One proton and three neutrons in the 0g9/2 shell with J = 0 and J = 2 pairing: bounds on the lowest I = 8, T = 1 level

One proton and three neutrons occupy one j = 9/2 orbit, a finite basis of 20 states, as in the simplest model of ⁸⁴Nb on a ⁸⁰Zr core. In MeV,
H = −n₀ − 0.5 n₂,
where n_J counts the pairs of angular momentum J = 0, …, 9 (isospin 1 for even J, 0 for odd). Bound E, the lowest of the six levels with total spin I = 8 and isospin T = 1.

Bounds are rounded outwards (lower ones down, upper ones up). Gaps and percentages come from the printed numbers.

⟨H⟩ depends only on the mean n_J ≥ 0, so minimizing it under any conditions that every state obeys bounds E from below. There are 4·3/2 = 6 pairs, so E ≥ 6·(−1) = −6. Written as a sum over pairs, T² fixes Y = n₀ + n₂ + n₄ + n₆ + n₈ at T(T + 1)/2 + 3·4·2/8 = 4. Likewise I² fixes X = 2 n₁ + 6 n₂ + 12 n₃ + 20 n₄ + 30 n₅ + 42 n₆ + 56 n₇ + 72 n₈ + 90 n₉ at I(I + 1) + 4·2·j(j + 1) = 72 + 198 = 270. These sum rules give −2.75, at n₀ = 11/4, n₈ = 5/4 and n₉ = 2.

The square of the rank-k multipole operator (k = 2, …, 9) can't be negative. Recoupled into pairs, it is G_k = 4 + 2 Σ R_k(J) n_J ≥ 0, with R_k(J) = −10(−1)^J{9/2 9/2 J; 9/2 9/2 k} (a 6j symbol). The isovector one (k ≥ 1) is G′_k = 12 + 2 (Σ_(J even) − 3 Σ_(J odd)) R_k(J) n_J ≥ 0. The SO(5) quasi-spin Casimir gives n₀ = [(4 − v)(22 − v)/4 + t(t + 1) − 2]/10 at seniority v and reduced isospin t. State counting allows (v, t) = (2, 1) and (4, 1), with n₀ = 1 and 0, so n₀ ≤ 1.

Of these 18 inequalities the minimum violates six. Each step imposes the violated one that raises the bound most. Only the closest runners-up are named, and bounds come from the unrounded minima.
1. Imposing n₀ ≤ 1 gives E ≥ −1.96, at n₀ = 1, n₂ = 21/11, n₈ = 12/11 and n₉ = 2. In its place, G₉ (which was −1.5) would give −2.31, G₃ (which was −1.5) would give −2.39 and G₅ (which was −1.9) would give −2.43.
2. G′₁ = 12 − (198 n₀ − 570 n₁ + 174 n₂ − 450 n₃ + 118 n₄ − 234 n₅ + 30 n₆ + 78 n₇ − 90 n₈ + 486 n₉)/99 is −24/11 there. Imposing G′₁ ≥ 0 gives E ≥ −1.86, at n₀ = 1, n₁ ≈ 0.153, n₂ = 75/44, n₈ = 57/44 and n₉ ≈ 1.85. In its place, G₉ (which was −0.083) would give −1.94.
Now all 18 hold. The linear program's multipliers give a certificate, in which no term after the first is negative in this sector. Using Σ n_J = 6,
H = −163/88 + (13/33) n₄ + (5/22) n₆ + (5/11) (1 − n₀) + (3/64) G′₁ − (15/88) (Y − 4) + (1/176) (X − 270) ≥ −163/88.
Leaving out one group at a time, the linear program falls to −2.10 without seniority and to −1.94 without the G′_k, and can spare the even-rank G_k or the odd-rank G_k.

Trial states in this sector bound E from above. One of greatest G₂, with n_J ≈ 0.36, 0.36, 1.43, 0.13, 0.64, 0.01, 0.08, 0.003, 1.50, 1.50, gives E ≤ −1.07. The best I = 8, T = 1 vector in 31 determinants (7 ms), with n_J ≈ 0.85, 0.30, 0.67, 0.17, 0.46, 0.12, 0.50, 0.22, 1.52, 1.20, gives E ≤ −1.17. The best vector's excess of 0.69 MeV over −1.86 comes from the certificate's terms (multiplier times value in the unrounded state), led by (3/64)·6.55 for G′₁ (44%), (13/33)·0.464 for n₄ (26%), (5/22)·0.502 for n₆ (17%) and (5/11)·0.155 for (1 − n₀) (10%). The other 3% is rounding.

For O of the form a†a†a† (T1) or a†a†a (T2), the three-body terms of O†O + OO† ≥ 0 cancel, which leaves 49 matrix conditions on the n_J, of size ≤ 10. Step 2 violates nine, above all T2 at rank 9/2 and isospin 1/2. That one implies −57 n₀ + 239 n₁ − 24 n₂ + 135 n₃ + 18 n₄ + 77 n₅ + 33 n₆ + 19 n₇ + 38 n₈ − 27 n₉ ≥ 0, where step 2 has −62, and this cut alone gives −1.73. With all 49, a minimum (uncertified) has n_J ≈ 1.00, 0.24, 1.27, 0.08, 0.00, 0.05, 0.37, 0.00, 1.35, 1.63.
conditions | E ≥ | gap | time
sum rules | −2.75 | 184% | <1 ms
linear program | −1.86 | 80% | 1 ms
+ T1 | −1.86 | 80% | 20 ms
+ T2 | −1.64 | 55% | 90 ms
Gaps to the upper bound are shares of the 0.86 MeV of binding below −0.31, the mean energy of all T = 1 states. So −1.64 ≤ E ≤ −1.17 MeV, with the lower bound from the T2 row, whose own certificate isn't printed.

Nearby spins have these numbers of levels, two lower bounds and upper bound.
I | levels | linear program | + T1, T2 | E ≤
4 | 6 | −2.15 | −1.91 | −1.14
5 | 8 | −2.00 | −1.80 | −1.05
6 | 7 | −2.03 | −1.81 | −1.16
7 | 8 | −1.86 | −1.68 | −1.06
8 | 6 | −1.86 | −1.64 | −1.17
9 | 6 | −1.66 | −1.49 | −0.97
10 | 4 | −1.19 | −1.08 | −0.54
11 | 4 | −1.05 | −0.96 | −0.45
A further trial vector, of unrestricted spin, puts the lowest T = 1 level at or below −1.55. Run on all 15 possible spins, listed or not, the linear program leaves I ≤ 9 for it, the least bound among the rest being −1.19 at I = 10. Adding T1 and T2 leaves I ≤ 8, the least bound among the rest being −1.49 at I = 9.